Two biased qubits, and one mode with anisotropic coupling

With Pauli matrices X, Y, Z and an untruncated oscillator a, in units of a's quantum,
H = 0.25(X₁ + X₂) + 0.5(Z₁ + Z₂) + a†a + [(X₁ + 0.5iY₁ + 0.5X₂ + 0.25iY₂)a† + h.c.].
Bound the ground energy E from below, by sums of squares and by constraints on the ground state's moments.

Bounds are rounded outwards (lower ones down, upper ones up). Gaps and percentages come from the printed numbers, unless stated otherwise.

H is real. A Ritz state with up to 16 quanta gives E ≤ −2.97825991, which is S ≈ 1.86 below the uncoupled level at −1.118. Dropping the square A†A with A = X₁ + 0.5iY₁ + 0.5X₂ + 0.25iY₂ + a leaves −1.5625 + 0.25(X₁ + X₂) + 1.5Z₁ + 0.75Z₂ − X₁X₂ − 0.25Y₁Y₂, so E ≥ −4.0833, a gap of 0.59 S.

Any other squares A†A may be dropped too, if what remains acts on the qubits alone. Letting A combine a, a† and qubit operators of the same symmetry gives −3.0817, closing 91% of that gap. Further terms in A, the best pair first, with the runners-up in brackets:
Z₁a and Z₁a†: −3.0165, 97% closed (in their place, the pair with Z₂a would reach about −3.0352 and that with X₁X₂a −3.0397).
X₁a and X₁a†: −2.9800, 99.8% closed (in their place, the pair with iY₁a would reach about −2.9800 and that with X₁X₂a −2.9898).

Pruned and rounded, such a certificate is H = R + Σ Qᵢⱼvᵢ†vⱼ, with Q positive semidefinite and given by its lower triangle:
v = (X₁, iY₁, Z₁, iY₂, X₁Z₂, Z₁X₂, a, a†, Z₁a, Z₁a†),
Q = [0.144; −0.363, 1.288; −0.145, 0.234, 0.2; −0.156, 0.369, 0.169, 0.175; 0.155, −0.368, −0.169, −0.172, 0.174; −0.09, 0.495, −0.008, 0.078, −0.077, 0.254; −0.113, 0.267, 0.122, 0.125, −0.125, 0.056, 0.093; 0.113, −0.267, −0.122, −0.125, 0.125, −0.056, −0.091, 0.093; −0.112, 0.78, −0.071, 0.084, −0.083, 0.435, 0.061, −0.061, 0.768; −0.078, 0.22, 0.071, 0.084, −0.083, 0.065, 0.061, −0.061, 0.091, 0.046].
Expanding reproduces H's terms with oscillators, for example:
X₁a: −0.113 + 0.113 + 0.78 + 0.22 = 1
iY₁a: 0.112 − 0.078 − 0.267 − 0.267 = −0.5
X₂a: 0.435 + 0.065 = 0.5
iY₂a: −0.125 − 0.125 = −0.25
a†a: 0.093 + 0.093 + 0.768 + 0.046 = 1
a: −0.071 + 0.071 = 0
Z₁a: 0.122 − 0.122 = 0
X₁Z₂a: −0.125 + 0.125 = 0
iY₁Z₂a: 0.083 − 0.083 = 0
Z₁X₂a: 0.056 − 0.056 = 0
What remains is R = −2.374 − 0.218X₁ − 0.104Z₁ + 0.266X₂ + 0.19Z₂ − 0.646X₁X₂ − 0.584Y₁Y₂ − 0.58Z₁Z₂, whose lowest eigenvalue gives E ≥ −3.09. This short version closes 90% of the first gap.

Allowing every A that is linear in the oscillator is the same as minimizing ⟨H⟩ over moments of degree 2 with all ⟨A†A⟩ ≥ 0, and gives −2.978295. An eigenstate also has ⟨[H, O]⟩ = 0, which that optimum violates. Of the most violated cases, these four gain most, with shares from unrounded bounds:
[H, Y₁Y₂a] = −0.25iY₁ − 0.5iY₂ + 0.5iY₁Z₂ + iZ₁Y₂ − i(X₁Y₂a + Y₁X₂a) − Y₁Y₂a + 0.5i(Y₁Z₂a + Z₁Y₂a) + i(Y₁Z₂a² + Y₁Z₂a†a) + 2i(Z₁Y₂a² + Z₁Y₂a†a) has the mean −0.0046. Imposed alone, it closes 4.7% of what is left.
[H, Z₁X₂a] = −0.5Z₁ − 0.5X₁X₂ − iY₁X₂ + 0.25Z₁Z₂ − 0.5iY₁X₂a − Z₁X₂a + iZ₁Y₂a + X₁X₂a² − X₁X₂a†a − 2i(Y₁X₂a² + Y₁X₂a†a) − 0.5(Z₁Z₂a² − Z₁Z₂a†a) has the mean 0.0037. Imposed alone, it closes 3.9% of what is left.
[H, Z₁Z₂a] = −0.5X₁Z₂ − iY₁Z₂ − 0.25Z₁X₂ − 0.5iZ₁Y₂ − 0.5i(Y₁Z₂a + Z₁Y₂a) − Z₁Z₂a + X₁Z₂a² − X₁Z₂a†a − 2i(Y₁Z₂a² + Y₁Z₂a†a) + 0.5(Z₁X₂a² − Z₁X₂a†a) − i(Z₁Y₂a² + Z₁Y₂a†a) has the mean 0.0038. Imposed alone, it closes 3.2% of what is left.
[H, X₂a] = −0.5 + 0.25Z₂ − X₁X₂ − 0.5iY₁X₂ − X₂a + iY₂a − 0.5(Z₂a² − Z₂a†a) has the mean 0.0013. Imposed alone, it closes 3.0% of what is left.
A ground state has ⟨O†[H, O]⟩ ≥ 0 as well, since O cannot lower its energy. One case limits the fourth moment:
O = a²: ⟨2X₁a†²a + iY₁a†²a + X₂a†²a + 0.5iY₂a†²a + 2a†²a²⟩ ≤ 0.

In the table O runs over the products whose commutator fits the degree, and ⟨Oᵢ†[H, Oⱼ]⟩ is a positive matrix.
constraints | moments | lower bound | gap/S | time
degree 2: squares | 51 | −2.978295 | 1.9e-5 | 10 ms
and [H, O] | 51 | −2.9782626 | 1.4e-6 | 10 ms
and O†[H, O] | 51 | −2.9782626 | 1.4e-6 | 40 ms
degree 4: squares alone | 125 | −2.978295 | 1.9e-5 | 50 ms
and O†[H, O] for O = a² | 125 | −2.978282 | 1.2e-5 | 50 ms
and [H, O] | 125 | −2.9782616 | 9.1e-7 | 60 ms
and O†[H, O] | 125 | −2.97825993* | 1.1e-8 | 0.3 s
*Proved, but the solver was too inaccurate to tell whether these constraints give more.
Squares of degree 4 alone gain nothing, as their quartic terms cannot cancel. The solver's residuals are bounded with the ground state's ‖aᵏψ‖ ≤ 2.25ᵏ, which follows from taking those powers for O. Maximizing ⟨H⟩ under the last row's constraints gives E ≤ −2.9782597 with no trial state.

With ⟨H⟩ held below the Ritz bound, the sixth row encloses these moments of the equal mixture of ground states:
moment | first row's optimum (uncertified) | proved
⟨X₁⟩ | −0.935 | [−0.9357, −0.9355]
⟨Z₁⟩ | −0.226 | [−0.2261, −0.2260]
⟨X₂⟩ | −0.913 | [−0.9131, −0.9129]
⟨Z₂⟩ | −0.337 | [−0.3367, −0.3366]
⟨X₁a⟩ | −1.355 | [−1.3549, −1.3547]
⟨iY₁a⟩ | 0.125 | [0.1252, 0.1253]
⟨X₂a⟩ | −1.321 | [−1.3215, −1.3213]
⟨iY₂a⟩ | 0.111 | [0.1112, 0.1113]
⟨a²⟩ | 1.925 | [1.9250, 1.9252]